The spinless Salpeter equation for two quarks of mass 0.25 GeV in the Cornell potential

In the continuum in three dimensions (ħ = c = 1, r in GeV⁻¹), H = 2√(p² + 0.0625) + V(r), with V = −0.4/r + 0.2r. Bound the lowest level E for ℓ = 0, 1 and 3. Gaps are relative to the kinetic energy, without the rest mass.

Bounds are rounded outwards (lower ones down, upper ones up). Gaps and other percentages come from the printed numbers.

Two local substitutes for the root give lower bounds. One is Herbst's inequality, which in the sector ℓ is |p| ≥ C/r with C = 2Γ(ℓ/2 + 1)²/Γ(ℓ/2 + ½)². It's applied after √(p² + 0.0625) ≥ s|p| + 0.25√(1 − s²) for any s in [0, 1]. The other uses that the square root is operator monotone: for any φ(r), 0.0625 + p² ≥ M = 0.0625 + φ′ + (2ℓ + 2)φ/r − φ², so H ≥ V + 2√M if M ≥ 0. From above, the root lies below each tangent (0.0625 + p² + μ²)/(2μ), which gives a Schrödinger operator, and Ritz's method can take it exactly in momentum space. All bounds are proved in interval arithmetic. Brackets show the gap to the best bound on the other side.

For ℓ = 0, where the kinetic energy is about 0.540 (uncertified):
- With C = 2/π and s = 0.82, V + 1.64C/r ≥ 0.7178, with its minimum at r ≈ 1.8, and the mass adds about 0.28618, so E ≥ 1.003 (75%).
- φ = 0.5/r gives M = 0.25/r² + 0.0625 and E ≥ 0.865 (100%), tightest at r ≈ 1.4.
- φ = 0.2/r + 0.201r e^(−0.2r) gives M = 0.16/r² + 0.0625 + 0.5226e^(−0.2r) − 0.0402r e^(−0.2r) − 0.040401r²e^(−0.4r) and E ≥ 1.335 (13%), tightest at r ≈ 1.1.
- φ = 0.058/r + 0.2045r e^(−0.2r) + 0.1r/(0.25 + r²) gives M = 0.054636/r² + 0.0625 + 0.589778e^(−0.2r) − 0.0409r e^(−0.2r) − 0.04182025r²e^(−0.4r) + 0.2884/(0.25 + r²) − 0.0409r²e^(−0.2r)/(0.25 + r²) − 0.21r²/(0.25 + r²)² and E ≥ 1.356 (9.3%), tightest at r ≈ 1.2 and 3.3.
- The best φ solves a Klein–Gordon problem: a validated node count shows 0.0625 + p² ≥ max(1.368 − V, 0)²/4, so E ≥ 1.368 (7.1%).
- The nonrelativistic tangent μ = 0.25 adds 0.5 to the level of p²/0.25 + V, at most 1.1425, so E ≤ 1.643 (51%).
- The tangent μ = 0.52 adds about 0.6402 to the level of p²/0.52 + V, at most 0.8292, so E ≤ 1.470 (19%).
- The radial function e^(−0.53r) has ⟨V⟩ = 4691/13250 ≈ 0.3540 and ⟨p²⟩ = 0.2809, so Jensen's inequality would put its kinetic term below 1.1721. Its momentum density, ∝ p²/(p² + 0.2809)⁴, gives about 1.0584, so E ≤ 1.413 (8.3%).
- Polynomials of 4, 6 and 8 terms times e^(−r) give E ≤ 1.40678, 1.40643 and 1.40638 (1 s).
So 1.368 ≤ E ≤ 1.40638, a gap of 7.1%. The last Ritz step gained 0.13% of that.

For ℓ = 1, where the kinetic energy is about 0.685 (uncertified):
- With C = π/2 and s = 0.88, V + 1.76C/r ≥ 1.3753, with its minimum at r ≈ 3.4, and the mass adds about 0.2375, so E ≥ 1.612 (44%).
- φ = 1.5/r gives M = 2.25/r² + 0.0625 and E ≥ 1.576 (49%), tightest at r ≈ 3.3.
- φ = 0.04/r + 0.26r e^(−0.2r) gives M = 0.1184/r² + 0.0625 + 1.2792e^(−0.2r) − 0.052r e^(−0.2r) − 0.0676r²e^(−0.4r) and E ≥ 1.843 (11%), tightest at r ≈ 4.8.
- φ = 0.09/r + 0.147r e^(−0.2r) + 5.24r/(100 + r²) gives M = 0.2619/r² + 0.0625 + 0.70854e^(−0.2r) − 0.0294r e^(−0.2r) − 0.021609r²e^(−0.4r) + 25.2568/(100 + r²) − 1.54056r²e^(−0.2r)/(100 + r²) − 37.9376r²/(100 + r²)² and E ≥ 1.885 (4.4%), tightest at r ≈ 1.4 and 4.3.
- The best φ gives E ≥ 1.896 (2.8%).
- The nonrelativistic tangent μ = 0.25 adds 0.5 to the level of p²/0.25 + V, at most 1.7484, so E ≤ 2.249 (52%).
- The tangent μ = 0.6 adds about 0.7042 to the level of p²/0.6 + V, at most 1.2597, so E ≤ 1.964 (9.9%).
- The radial function r e^(−0.59r) has ⟨V⟩ = 21519/29500 ≈ 0.7295 and ⟨p²⟩ = 0.3481, so Jensen's inequality would put its kinetic term below 1.2816. Its momentum density, ∝ p⁴/(p² + 0.3481)⁶, gives about 1.1968, so E ≤ 1.927 (4.5%).
- Polynomials of 4, 6 and 8 terms times r e^(−0.8r) give E ≤ 1.91510, 1.91499 and 1.91498 (1.1 s).
So 1.896 ≤ E ≤ 1.91498, a gap of 2.8%. The last Ritz step gained under 0.1% of that.

For ℓ = 3, where the kinetic energy is about 0.974 (uncertified):
- With C = 9π/8 and s = 0.94, V + 1.88C/r ≥ 2.235, with its minimum at r ≈ 5.6, and the mass adds about 0.1706, so E ≥ 2.405 (23%).
- φ = 3/r gives M = 12/r² + 0.0625 and E ≥ 2.382 (25%), tightest at r ≈ 5.5.
- φ = 0.4/r + 0.167r e^(−0.1r) gives M = 2.64/r² + 0.0625 + 1.3694e^(−0.1r) − 0.0167r e^(−0.1r) − 0.027889r²e^(−0.2r) and E ≥ 2.583 (4.4%), tightest at r ≈ 5.1.
- φ = 0.06/r + 0.21r e^(−0.1r) − 0.2r/√(400 + r²) gives M = 0.4164/r² + 0.0625 + 1.8648e^(−0.1r) − 0.021r e^(−0.1r) − 0.0441r²e^(−0.2r) − 1.776/√(400 + r²) + 0.084r²e^(−0.1r)/√(400 + r²) − 0.04r²/(400 + r²) + 0.2r²/(400 + r²)^(3/2) and E ≥ 2.605 (2.2%), tightest at r ≈ 6.2.
- The best φ gives E ≥ 2.6181 (0.84%).
- The nonrelativistic tangent μ = 0.25 adds 0.5 to the level of p²/0.25 + V, at most 2.69489, so E ≤ 3.1949 (59%).
- The tangent μ = 0.74 adds about 0.82446 to the level of p²/0.74 + V, at most 1.84170, so E ≤ 2.6662 (4.9%).
- The radial function r³ e^(−0.73r) has ⟨V⟩ = 84671/73000 ≈ 1.15988 and ⟨p²⟩ = 0.5329, so Jensen's inequality would put its kinetic term below 1.54325. Its momentum density, ∝ p⁸/(p² + 0.5329)¹⁰, gives about 1.47744, so E ≤ 2.6374 (2.0%).
- Polynomials of 4, 6 and 8 terms times r³ e^(−r) give E ≤ 2.626285, 2.626262 and 2.626261 (1.1 s).
So 2.6181 ≤ E ≤ 2.626261, a gap of 0.84%. The last Ritz step gained under 0.1% of that.

The step from ℓ = 0 to ℓ = 1 is therefore between 0.489 and 0.547 GeV.